Energy bounds for the spin-½ Heisenberg–XX chain with bonds from the substitution A → AAB, B → BAA

An infinite chain has spins Sₙ of length ½ (ħ = 1). A bond of type A adds Sₙ·Sₙ₊₁ to H, and one of type B adds 0.25 (SˣₙSˣₙ₊₁ + SʸₙSʸₙ₊₁). The letters are those of the infinite word that A → AAB, B → BAA generates. Bound the ground-state energy per site, e.

Bounds are rounded outwards (lower ones down, upper ones up). Gaps come from the printed bounds.

The word begins AABAABBAAAABAABBAABAAAAB. The letter counts transform by [[2, 2], [1, 1]], with leading eigenvalue 3, so A and B have frequencies 2/3 and 1/3. Counting longer words in the substituted ones gives theirs likewise. Share each term equally among the windows of three spins that hold it. H is the sum of the windows' operators, so e is at least the mean of their lowest levels.

bonds | frequency | operator | lowest level
AA | 5/12 | 0.5 S₁·S₂ + 0.5 S₂·S₃ | −0.5
AB | 1/4 | 0.5 S₁·S₂ + 0.125 (Sˣ₂Sˣ₃ + Sʸ₂Sʸ₃) | −0.3789
BA | 1/4 | 0.125 (Sˣ₁Sˣ₂ + Sʸ₁Sʸ₂) + 0.5 S₂·S₃ | −0.3789
BB | 1/12 | 0.125 (Sˣ₁Sˣ₂ + Sʸ₁Sʸ₂) + 0.125 (Sˣ₂Sˣ₃ + Sʸ₂Sʸ₃) | −√2/16 ≈ −0.0884

So e ≥ −0.4052.

On four spins equal shares give −0.4038. Shares may depend on the word, if they still add up along the chain. These optimized and rounded ones do better:

bonds | frequency | operator | lowest level
AAA | 1/6 | 0.3 S₁·S₂ + 0.4 S₂·S₃ + 0.3 S₃·S₄ | −(5 + 2√7)/20 ≈ −0.5146
AAB | 1/4 | 0.3 S₁·S₂ + 0.5 S₂·S₃ + 0.05 (Sˣ₃Sˣ₄ + Sʸ₃Sʸ₄) | −0.4289
ABA | 1/6 | 0.2 S₁·S₂ + 0.2 (Sˣ₂Sˣ₃ + Sʸ₂Sʸ₃) + 0.2 S₃·S₄ | −0.3125
ABB | 1/12 | 0.2 S₁·S₂ + 0.2 (Sˣ₂Sˣ₃ + Sʸ₂Sʸ₃) + 0.05 (Sˣ₃Sˣ₄ + Sʸ₃Sʸ₄) | −0.1969
BAA | 1/4 | 0.5 S₂·S₃ + 0.3 S₃·S₄ | −(4 + √19)/20 ≈ −0.4179
BBA | 1/12 | 0.2 (Sˣ₂Sˣ₃ + Sʸ₂Sʸ₃) + 0.2 S₃·S₄ | −0.1747

So e ≥ −0.3806.

On five spins equal shares give −0.3808. These optimized and rounded ones do better:

bonds | frequency | operator | lowest level
AAAA | 1/12 | 0.2 S₁·S₂ + 0.3 S₂·S₃ + 0.3 S₃·S₄ + 0.2 S₄·S₅ | −0.4692
AAAB | 1/12 | 0.2 S₁·S₂ + 0.4 S₂·S₃ + 0.7 S₃·S₄ + 0.15 (Sˣ₄Sˣ₅ + Sʸ₄Sʸ₅) | −0.7213
AABA | 1/6 | 0.1 S₁·S₂ + 0.1 S₂·S₃ | −0.1
AABB | 1/12 | 0.1 S₁·S₂ + 0.1 S₂·S₃ + 0.1 (Sˣ₃Sˣ₄ + Sʸ₃Sʸ₄) + 0.05 (Sˣ₄Sˣ₅ + Sʸ₄Sʸ₅) | −0.1470
ABAA | 1/6 | 0.1 S₃·S₄ + 0.1 S₄·S₅ | −0.1
ABBA | 1/12 | 0 | 0
BAAA | 1/12 | 0.1 (Sˣ₁Sˣ₂ + Sʸ₁Sʸ₂) + 0.7 S₂·S₃ + 0.4 S₃·S₄ + 0.2 S₄·S₅ | −0.7181
BAAB | 1/6 | 0.1 (Sˣ₁Sˣ₂ + Sʸ₁Sʸ₂) + 0.8 S₂·S₃ + 0.8 S₃·S₄ + 0.15 (Sˣ₄Sˣ₅ + Sʸ₄Sʸ₅) | −0.8628
BBAA | 1/12 | 0.1 (Sˣ₂Sˣ₃ + Sʸ₂Sʸ₃) + 0.1 S₃·S₄ + 0.1 S₄·S₅ | −(1 + √21)/40 ≈ −0.1396

So e ≥ −0.3601.

From above, cut the chain into blocks in symmetrized ground states, so that cut bonds average to zero. For example, open blocks have ground energies −0.750 for A, −0.125 for B, −1.616 for AAA, −1.089 for AAB, −1.504 for ABA and −0.882 for ABB. Optimized cuts give e ≤ −0.270 for blocks of up to 2 spins, −0.319 for 4, −0.336 for 6, −0.3387 for 8, −0.3393 for 10, −0.3404 for 12 and −0.3405 for 14. With up to six, the main blocks are AAAA (42% of the spins), AAB (33%) and AABAA (17%). After 6 substitutions A and B become blocks of 729 and 729 spins that tile the chain with the frequencies of A and B. On them, matrix-product states of bond dimension 16 have energies of at most −249.25 and −249.40, so the mean energy over the mean length gives e ≤ −0.3419.

In the optimized lower bounds below, each window may pass to the next any operator on their common spins, which can beat the shares printed above. A gap is the distance to −0.3419, as a fraction of |e| ≈ 0.3419.

spins | words | equal shares | gap | optimized | gap | time
3 | 4 | −0.4052 | 19% | −0.4052 | 19% | 0.09 s
4 | 6 | −0.4038 | 18% | −0.377 | 10% | 0.3 s
5 | 9 | −0.3808 | 11% | −0.358 | 4.7% | 0.7 s
6 | 12 | −0.379 | 11% | −0.3475 | 1.6% | 2 s

Hence −0.3475 ≤ e ≤ −0.3419. The lower bound comes from the optimized windows of six spins in this table, by a separate certificate that is not printed.